Cutting planes from counting electrons and coupling spins: 7 electrons in 6 orbitals of Ni(CN)H⁺

Ni(CN)H⁺, linear at the metal. It lies along z. Bond lengths in Å: C–N 1.17. We keep 7 electrons in 6 atom-centred combinations of ROHF/def2-SVP orbitals of the doublet, and freeze the other 34. They are 1 = sp(N), 2 = dyz(Ni), 3 = px(C), 4 = px(N), 5 = py(C), 6 = py(N).

H = Σ h_pq E_pq + ½ Σ (pq|rs)(E_pq E_rs − δ_qr E_ps), where E_pq = a_p†a_q + b_p†b_q, and a and b annihilate up and down electrons. Our bounds are for this finite model, defined by these rounded integrals, with h_pq = h_qp, (pq|rs) = (qp|rs) = (rs|pq) and all others zero. All energies are in millihartree.
h11 = −3513, h22 = −2894, h33 = −2742, h44 = −3397, h55 = −2744, h66 = −3401, h25 = −24, h26 = 2, h34 = −152, h56 = −157
(11|11) = 785, (11|22) = 159, (11|33) = 322, (11|44) = 673, (11|55) = 323, (11|66) = 674, (22|22) = 1019, (22|33) = 280, (22|44) = 177, (22|55) = 279, (22|66) = 176, (33|33) = 636, (33|44) = 382, (33|55) = 573, (33|66) = 373, (44|44) = 759, (44|55) = 373, (44|66) = 683, (55|55) = 643, (55|66) = 384, (66|66) = 763
(13|13) = 4, (14|14) = 93, (15|15) = 4, (16|16) = 92, (25|25) = 2, (34|34) = 7, (35|35) = 33, (36|36) = 1, (45|45) = 1, (46|46) = 39, (56|56) = 7
(11|25) = −1, (11|26) = 2, (11|34) = −18, (11|56) = −18, (22|25) = −21, (22|26) = 5, (22|34) = −9, (22|56) = −7, (33|25) = 1, (33|26) = −2, (33|34) = −3, (33|56) = −2, (44|25) = −1, (44|26) = 1, (44|34) = −7, (44|56) = −6, (55|25) = 2, (55|26) = −2, (55|34) = −3, (55|56) = −2, (66|25) = −1, (66|26) = 1, (66|34) = −6, (66|56) = −6
(12|16) = 1, (13|14) = −12, (15|16) = −12, (25|56) = −1, (34|56) = 5, (35|46) = 5, (36|45) = 1

How far can a lower bound on the energy E of the lowest doublet be raised by linear inequalities that can be derived by hand, with no new matrix conditions? The variational 2-RDM (two-electron reduced density matrix) lower bound, or bootstrap, is a semidefinite program. Its unknowns are the one- and two-body moments (expectation values), and it minimizes ⟨H⟩ under conditions that the true state meets. The moments that it finds, the minimizer, need not be those of any state. They can be taken real, and averaged over spin rotations and the changes of orbitals' signs that leave H unchanged. For an open shell, averaging over rotations makes the program smaller but the bound weaker. We start with the sum rules ⟨N⟩ = 7, ⟨E_pq N⟩ = 7⟨E_pq⟩ and ⟨S²⟩ = ¾, and with ⟨O†O⟩ ≥ 0 for every O that removes two electrons (the P condition), adds two (Q) or moves one (G). At each step we try several further conditions, and keep the cheapest that gains at least nine tenths as much as the best.

For orbital 1, say, α1 = a1†a1, β1 = b1†b1, α1′ = 1 − α1, n1 = E11, q1 = n1 − 1, S1 is its spin, and z1 and s1 project on zero and single occupation. A configuration lists the number of electrons in each orbital. The upper bound comes from a truncated configuration-interaction (CI) trial state, here CI in the configurations 221101, 221110, 220210, 222001, 220201, 222010, 211111, 021112, 020212, 210211, 211120 and 212011, at −14525.519. Its main configurations, with their weights rounded down, are 221101 39.1%, 221110 23.0%, 220210 14.6%, 222001 10.0%, 220201 9.0%, 222010 2.2%. We build several such states with the help of full CI, which is affordable here, and pick one with a small error. Full CI also guides the search, by showing how much is left to gain. Numbers are computed in floating point unless they are called proved. Proved bounds are rounded outwards. Unproved energies and gains can be off by 1 in their last digit, as we round them so that they add up. Working uses the printed numbers, an expectation value given without working uses the unrounded moments, and a 0 may be a small number rounded.

Step 1. P, Q and G give −14550.707, which leaves a gap of 25.188. We show a few of the moments, rounded, in units of 10⁻³. We mostly pick ones that differ a lot from the trial state's, or that a test below depends on.
moment | meaning | trial state | minimizer
q3 | excess electrons in px(C) | −116 | −295
q4 | excess electrons in px(N) | 116 | −99
z1 | sp(N) empty | 6 | 29
S1·S6 | spin correlation of sp(N) and py(N) | 0 | 7
S3·S4 | spin correlation of px(C) and px(N) | −474 | −297
S5·S6 | spin correlation of py(C) and py(N) | 0 | −224
E65 | an electron from py(C) to py(N) | 465 | 660
Against the trial state, the minimizer changes the terms of H that move no electrons by −4.77. Among the others, it saves most on moving an electron from py(C) to py(N) (−79.24).

To find the numbered tests, we scan thousands of simple inequalities at the minimizer, and pick a few that it breaks, favouring short ones with a large estimated gain.

(1) W = S1·S3 − 3 S1·S6 vanishes unless sp(N) has an unpaired electron. If only orbital 3 has one too, W ≥ −¾, and if only 6 has, W ≥ −¾. If both have, W is −½ in the quartet and ½ ± ½√13 in the doublets. So, rounding down, W ≥ −(11/8) s1.
⟨(11/8) s1 + S1·S3 − 3 S1·S6⟩ = (11/8)(3) + (−2) − 3(7) ≈ −18.9, which is impossible. The trial state gives 0.

(2) X = α3 + β3 + α4 + β4 − β1′ − 1 takes integer values, so X(X − 1) ≥ 0.
⟨½X(X − 1)⟩ = ⟨1 + 2 β1′ − α3 − β3 − α4 − β4 − β1′α3 − β1′β3 − β1′α4 − β1′β4 + α3β3 + α3α4 + β3α4 + α3β4 + β3β4 + α4β4⟩ = 1000 + 2(31) − 353 − 353 − 451 − 451 − 14 − 16 − 26 − 22 + 71 + 0 + 198 + 198 + 0 + 138 = −19, which is impossible. The trial state gives 0.

(3) The spin of py(N) can couple to sp(N) only while that holds one electron, and S1·S6 is −¾ in a singlet and ¼ in a triplet. So S1·S6 ≤ ¼ s1.
⟨¼ s1 − S1·S6⟩ = ¼(3) − 7 = −6.25, which is impossible. The trial state gives 0.

A condition's cost is its number of Lagrange multipliers: one for an equation or inequality, and r(r + 1)/2 for each spin block with r rows, which makes 2034 for P, Q and G. Its gain is the rise in the bound when we add it and solve again.
condition | cost | gain
(1) alone | 1 | 0.237
(2) alone | 1 | 1.545
(3) alone | 1 | 0.565
(1), (2) and (3) | 3 | 1.926
(3) for every choice of orbitals | 30 | 1.559
(2) for every choice of orbitals | 60 | 1.545
(1) for every choice of orbitals | 120 | 0.662
We keep (1), (2) and (3), and the gap falls to 23.262.

Step 2.
moment | meaning | trial state | minimizer
q4 | excess electrons in px(N) | 116 | −93
S1·S4 | spin correlation of sp(N) and px(N) | 0 | 10
S1·S5 | spin correlation of sp(N) and py(C) | 0 | 7
S5·S6 | spin correlation of py(C) and py(N) | 0 | −224
E65 | an electron from py(C) to py(N) | 465 | 655

(4) While sp(N) holds one electron, the other orbitals have spin 0 or 1, to make ½ in all. Then S1·S = ½(S² + S1² − (S − S1)²) is ¾ or −¼. So S1·S ≤ ¾ s1.
⟨S1·S⟩ = ⟨¾ s1 + S1·S2 + S1·S3 + S1·S4 + S1·S5 + S1·S6⟩ = ¾(14) + 0 + 6 + 10 + 7 + 4 = 37.5
⟨¾ s1 − S1·S⟩ = ¾(14) − 37.5 = −27, which is impossible. The trial state gives 0.

(5) The spin of px(N) can couple to sp(N) only while that holds one electron. So S1·S4 ≤ ¼ s1.
⟨¼ s1 − S1·S4⟩ = ¼(14) − 10 = −6.5, which is impossible. The trial state gives 0.

(6) Let T = S3 + S4, the spin of px(C) and px(N), and R = S − T. They must couple to spin ½, so T·S = ½(S² + T² − R²) is 0 if T² = 0, and otherwise has these ranges: T² = ¾, −¼ to ¾; T² = 2, −½ to 1. So T² − T·S ≥ 0.
⟨T·R⟩ = ⟨S1·S3 + S2·S3 + S3·S5 + S3·S6 + S1·S4 + S2·S4 + S4·S5 + S4·S6⟩ = 6 + (−1) + (−3) + (−11) + 10 + 0 + (−5) + 25 = 21
With T·S = T² + T·R, ⟨T² − T·S⟩ = ⟨−T·R⟩ = −21, which is impossible. The trial state gives 1.4.

condition | cost | gain
(4) alone | 1 | 0.742
(5) alone | 1 | 0.784
(6) alone | 1 | 0.855
(4) for every choice of orbitals | 6 | 0.742
(6) for every choice of orbitals | 15 | 1.588
(5) for every choice of orbitals | 30 | 0.794
We keep (6) for every choice of orbitals, and the gap falls to 21.674.

Step 3.
moment | meaning | trial state | minimizer
q4 | excess electrons in px(N) | 116 | −88
q5q6 | excess electrons in py(C) times excess electrons in py(N) | −1 | −135
S5·S6 | spin correlation of py(C) and py(N) | 0 | −206
E65 | an electron from py(C) to py(N) | 465 | 647
E41² | a pair from sp(N) to px(N) | 0 | −82

(7) X = β5 + β6 − α1′ − β2′ takes integer values, so X(X − 1) ≥ 0.
⟨½X(X − 1)⟩ = ⟨α1′ + β2′ + α1′β2′ − α1′β5 − α1′β6 − β2′β5 − β2′β6 + β5β6⟩ = 27 + 8 + 0 − 15 − 23 − 8 − 4 + 9 = −6, which is impossible. The trial state gives 0.

A triangle inequality says that the probabilities of an occupation pattern on three spin orbitals and of its opposite have a nonnegative sum.
condition | cost | gain
(7) alone | 1 | 0.891
(5) alone | 1 | 0.543
(5) for every choice of orbitals | 30 | 0.543
all triangle inequalities | 440 | 0.374
We keep (7) alone, and the gap falls to 20.783.

Step 4.
moment | meaning | trial state | minimizer
q3 | excess electrons in px(C) | −116 | −285
q4 | excess electrons in px(N) | 116 | −89
S5·S6 | spin correlation of py(C) and py(N) | 0 | −207
E65 | an electron from py(C) to py(N) | 465 | 644
E41² | a pair from sp(N) to px(N) | 0 | −79
Against the trial state, the minimizer changes the terms of H that move no electrons by −8.26. Among the others, it saves most on moving an electron from py(C) to py(N) (−73.20).

(8) X = α3 + α4 − α1′ takes integer values, so X(X − 1) ≥ 0.
⟨½X(X − 1)⟩ = ⟨α1′ − α1′α3 − α1′α4 + α3α4⟩ = 27 − 16 − 17 + 2 = −4, which is impossible. The trial state gives 0.5.

condition | cost | gain
(8) alone | 1 | 0.220
(5) alone | 1 | 0.111
(8) for every choice of orbitals | 20 | 0.220
(5) for every choice of orbitals | 30 | 0.111
We keep (8) alone, and the gap falls to 20.563.

One more scan finds no promising inequality that differs much from the earlier tests, so we stop.

Erdahl's T1 condition is ⟨O†O + OO†⟩ ≥ 0 for any sum O of products of three annihilators. The three-body terms cancel. T2 is like T1, but for products of a creator followed by two annihilators. T2′ extends T2 by letting each of its two squares add its own single annihilators, on any of the same orbitals, to O.
These four additions cost 20, and close 18% of the gap. Leaving out each addition in turn would lose 1.997, 2.078, 1.087 and 0.220. For comparison, P, Q and G would leave 13.039 with all of T1 at a cost of 2695, or 6.339 with all of T2′ at a cost of 30201. On top of all of T2′, our inequalities would still gain 0.076, so it doesn't imply them all.

For the member of the multiplet with Sz = S, which S₊ annihilates, instead of the average over rotations, P, Q and G alone would cost 5772 and leave an energy gap of 11.131.

For the conditions that we kept, the Lagrange multipliers write H as a constant plus terms with nonnegative expectation values (a sum-of-squares certificate, too long to print). Rounding them and the trial state, checking in exact arithmetic and rounding the result outwards proves −14546.082 ≤ E ≤ −14525.518.
Evaluating the certificate in the trial state shows where the remaining gap is, rounded so as to add up: 2.914 in P, 5.918 in Q, 11.516 in G, 0.173 in (6) for every choice of orbitals, 0.001 in (7) and 0.041 in (8). The other condition has under 0.001. Full CI gives −14529.806, so 4.287 of the gap is the trial state's own error.